Width of the third band of the optical superlattice 1.5 cos 2x − 2 cos 4x

An atom on the infinite line has H = −d²/dx² + V with V = 1.5 cos 2x − 2 cos 4x, of period π, in recoil units. Bound the width of band 3, counting the lowest as 1.

Bounds are rounded outwards (lower ones down, upper ones up). Percentages, and bounds on the width for this V, come from the printed numbers.

V is even, so by Floquet theory gap n lies between the levels aₙ and bₙ that grow out of cos nx and sin nx. Band 3 runs from max(a₂, b₂) to min(a₃, b₃), and bounding all four as below shows that these are b₂ and a₃. Adding the amplitudes gives V ≥ v = −3.5.

b₂ is the lowest level among sin 2x, sin 4x, sin 6x, …, where
V sin 2x = sin 2x + 0.75 sin 4x − sin 6x
V sin 4x = 0.75 sin 2x + 0.75 sin 6x − sin 8x
V sin 6x = −sin 2x + 0.75 sin 4x + 0.75 sin 8x − sin 10x
Twice the mean of f(H − E)g, for f and g up to sin 6x, is the matrix

  [5 − E, 0.75, −1]
  [0.75, 16 − E, 0.75]
  [−1, 0.75, 36 − E]

At E = 4.914 its pivots in Gaussian elimination (exact in sign) are 0.0860, 4.55 and −0.276. As one is negative, min–max gives b₂ < 4.914. On the omitted waves H − E ≥ q² + v − E, where q ≥ 8 is the wave number. So the Schur complement is at least the matrix minus Σ uuᵀ/(q² + v − E), with u each wave's column of couplings. For the lower bound take E = 4.913:

omitted | u | denominator
sin 8x | (0, −1, 0.75) | 64 − 3.5 − 4.913 = 55.587
sin 10x | (0, 0, −1) | 100 − 3.5 − 4.913 = 91.587

The entries that change are
(2, 2): 11.087 − 1/55.587 ≈ 11.0690
(2, 3): 0.75 + 0.75/55.587 ≈ 0.7635
(3, 3): 31.087 − 0.5625/55.587 − 1/91.587 ≈ 31.0660

The pivots become 0.0870, 4.60 and 0.442. As none is negative, b₂ ≥ 4.913.

a₃ is the second level among cos x, cos 3x, cos 5x, …, where
V cos x = 0.75 cos x − 0.25 cos 3x − cos 5x
V cos 3x = −0.25 cos x + 0.75 cos 5x − cos 7x
V cos 5x = −cos x + 0.75 cos 3x + 0.75 cos 7x − cos 9x
Up to cos 5x the matrix is

  [1.75 − E, −0.25, −1]
  [−0.25, 9 − E, 0.75]
  [−1, 0.75, 25 − E]

At E = 8.971 its pivots are −7.22, 0.0377 and −0.182. As two are negative, a₃ < 8.971. For the lower bound take E = 8.941:

omitted | u | denominator
cos 7x | (0, −1, 0.75) | 49 − 3.5 − 8.941 = 36.559
cos 9x | (0, 0, −1) | 81 − 3.5 − 8.941 = 68.559

The entries that change are
(2, 2): 0.059 − 1/36.559 ≈ 0.031647
(2, 3): 0.75 + 0.75/36.559 ≈ 0.770515
(3, 3): 16.059 − 0.5625/36.559 − 1/68.559 ≈ 16.029028

The pivots become −7.19, 0.0403 and 0.0922. As only one is negative, a₃ ≥ 8.941.

So 4.027 ≤ a₃ − b₂ ≤ 4.058. With other numbers of waves in each sector:

waves | b₂ | a₃ | uncertainty/width | time
2 | [4.909, 4.950] | [8.932, 9.009] | 2.9% | 2 ms
3 | [4.91351, 4.91369] | [8.941, 8.971] | 0.75% | 2 ms
4 | [4.913521, 4.913535] | [8.943750, 8.943827] | 0.0023% | 2 ms
5 | [4.91352193, 4.91352197] | [8.9437538, 8.9437604] | 0.00016% | 2 ms

The width therefore lies in [4.03023183, 4.03023847], about 81% of the free value 9 − 4. Against a₃ ≈ 8.94375 (from a more precise calculation), the upper bound from three waves, 8.97058, is 0.02683 too high and the lower one, 8.94122, is 0.00253 too low. Using the smallest denominator throughout would leave it 0.00256 too low. Aronszajn's projection of V − v on the same waves leaves it 0.00206 too low.

A band's Wannier function is centred on x = 0 if its two edges have the same parity, and on π/2 otherwise (Kohn, Zak). Certified with up to 24 waves, and rounded outwards:

band | bottom | top | centre
1 | a₀ ≥ −0.4920 | b₁ ≤ −0.1383 | π/2
2 | a₁ ≥ 1.7005 | a₂ ≤ 3.3024 | 0
3 | b₂ ≥ 4.9135 | a₃ ≤ 8.9438 | π/2
4 | b₃ ≥ 9.2924 | b₄ ≤ 16.0061 | 0
5 | a₄ ≥ 16.1106 | b₅ ≤ 25.0299 | π/2

Changing one amplitude:

amplitude of cos 4x | width of band 3
2 | [3.85, 3.86]
0 | [4.80, 4.81]
−1 | [4.52, 4.53]
−2 | [4.03, 4.04]
−4 | [3.23, 3.24]
−6 | [2.65, 2.66]